An electron in a disc with a harmonic potential: Temple and Lehmann bounds

In effective atomic units, H = −½∇² + 0.03125r² acts in the 2D continuum region r < 3, with ψ = 0 at r = 3. States go as e^(imφ). Enclose E, the second level with m = 0. Levels are counted within that sector.

Bounds, including intermediate ones, are rounded outwards (lower ones down, upper ones up). Gaps and percentages come from the printed numbers.

If E < ρ ≤ E₃, the third level, then (H − E)(H − ρ) ≥ 0. That gives Temple's E ≥ ⟨H⟩ − variance/(ρ − ⟨H⟩) whenever ⟨H⟩ < ρ. Since 0.03125r² ≥ 0, and the third level without it is at least 4.16, E₃ ≥ 4.160. Rounding down, take ρ = 4.1.

Put r = 3x and write the radial function as f(x). On 0 < x < 1,
  Hf = [−16x f″ − 16f′ + 81x³ f]/(288x).
The measure is x dx, and f needs f(1) = 0. The first three basis functions are
  f₁ = 1 − x²,  Hf₁ = 2/9 + (9/32)x² − (9/32)x⁴
  f₂ = x² − x⁴,  Hf₂ = −2/9 + (8/9)x² + (9/32)x⁴ − (9/32)x⁶
  f₃ = x⁴ − x⁶,  Hf₃ = −(8/9)x² + 2x⁴ + (9/32)x⁶ − (9/32)x⁸
i, j | ⟨fᵢ, fⱼ⟩ | ⟨fᵢ, Hfⱼ⟩ | ⟨Hfᵢ, Hfⱼ⟩
1, 1 | 1/6 | 155/2304 | 60427/1658880
1, 2 | 1/24 | 401/17280 | 110027/3317760
2, 2 | 1/60 | 721/34560 | 1137089/17418240
1, 3 | 1/60 | 401/34560 | 175787/5806080
2, 3 | 1/120 | 173/12096 | 10006181/139345920
3, 3 | 1/210 | 1927/161280 | 920273/9953280

The 2×2 secular equation 1244160ε² − 3182400ε + 1033121 = 0 has roots 0.38156 and 2.1764 (rounded up), so E ≤ 2.1764. Lehmann's vector, which maximizes the Temple bound, is near
  f = f₁ − 12f₂ = 1 − 13x² + 12x⁴,
  Hf = 26/9 − (997/96)x² − (117/32)x⁴ + (27/8)x⁶,
with ⟨H⟩ = 28967/18048 ≈ 1.60 and variance 2.940. Subtracting 2.940/2.5 ≈ 1.18 gives E ≥ 0.42.
The 3×3 secular equation ε³ − 8.64974ε² + 14.7963ε − 4.43612 ≈ 0 has roots 0.38089, 1.8007 and 6.4683 (rounded up), so E ≤ 1.8007. Lehmann's vector is near
  f = 3f₁ − 17f₂ + 10f₃ = 3 − 20x² + 27x⁴ − 10x⁶,
  Hf = 40/9 − (741/32)x² + (115/8)x⁴ + (243/32)x⁶ − (45/16)x⁸,
with ⟨H⟩ = 26125/14304 ≈ 1.82641 and variance 0.13032. Subtracting 0.13032/2.2736 ≈ 0.05732 gives E ≥ 1.7690.

More polynomials close the gap, which is given relative to Δ = E₃ − E ≈ 2.47:
functions | Ritz upper | Temple with Ritz's vector | Lehmann lower | gap/Δ | seconds
2 | 2.2 | 0.3 | 0.4 | 0.73 | 0.002
3 | 1.801 | 1.634 | 1.769 | 0.013 | 0.003
4 | 1.78139 | 1.77281 | 1.78053 | 3.5e-4 | 0.004
5 | 1.780927 | 1.780754 | 1.780899 | 1.1e-5 | 0.006
7 | 1.7809216610 | 1.7809216509 | 1.7809216589 | 8.5e-10 | 0.008

The lower bound that each floor gives, with three functions (the last is min Hψ/ψ for a polynomial with two nodes):
floor | ρ | Lehmann
potential's minimum | 4.16 | 1.7706
local energy | 4.25 | 1.7726
At ρ = 4.1, raising the lower bound from 1.769 to 1.7809216589 closes 37% of the 3-function gap.

Local-energy bounds on the same level as the outer wall moves:
outer wall's r | lower | upper
2.1 | 3.4977 | 3.4978
2.7 | 2.1611 | 2.1612
3 | 1.7809 | 1.7810
3.9 | 1.1516 | 1.1517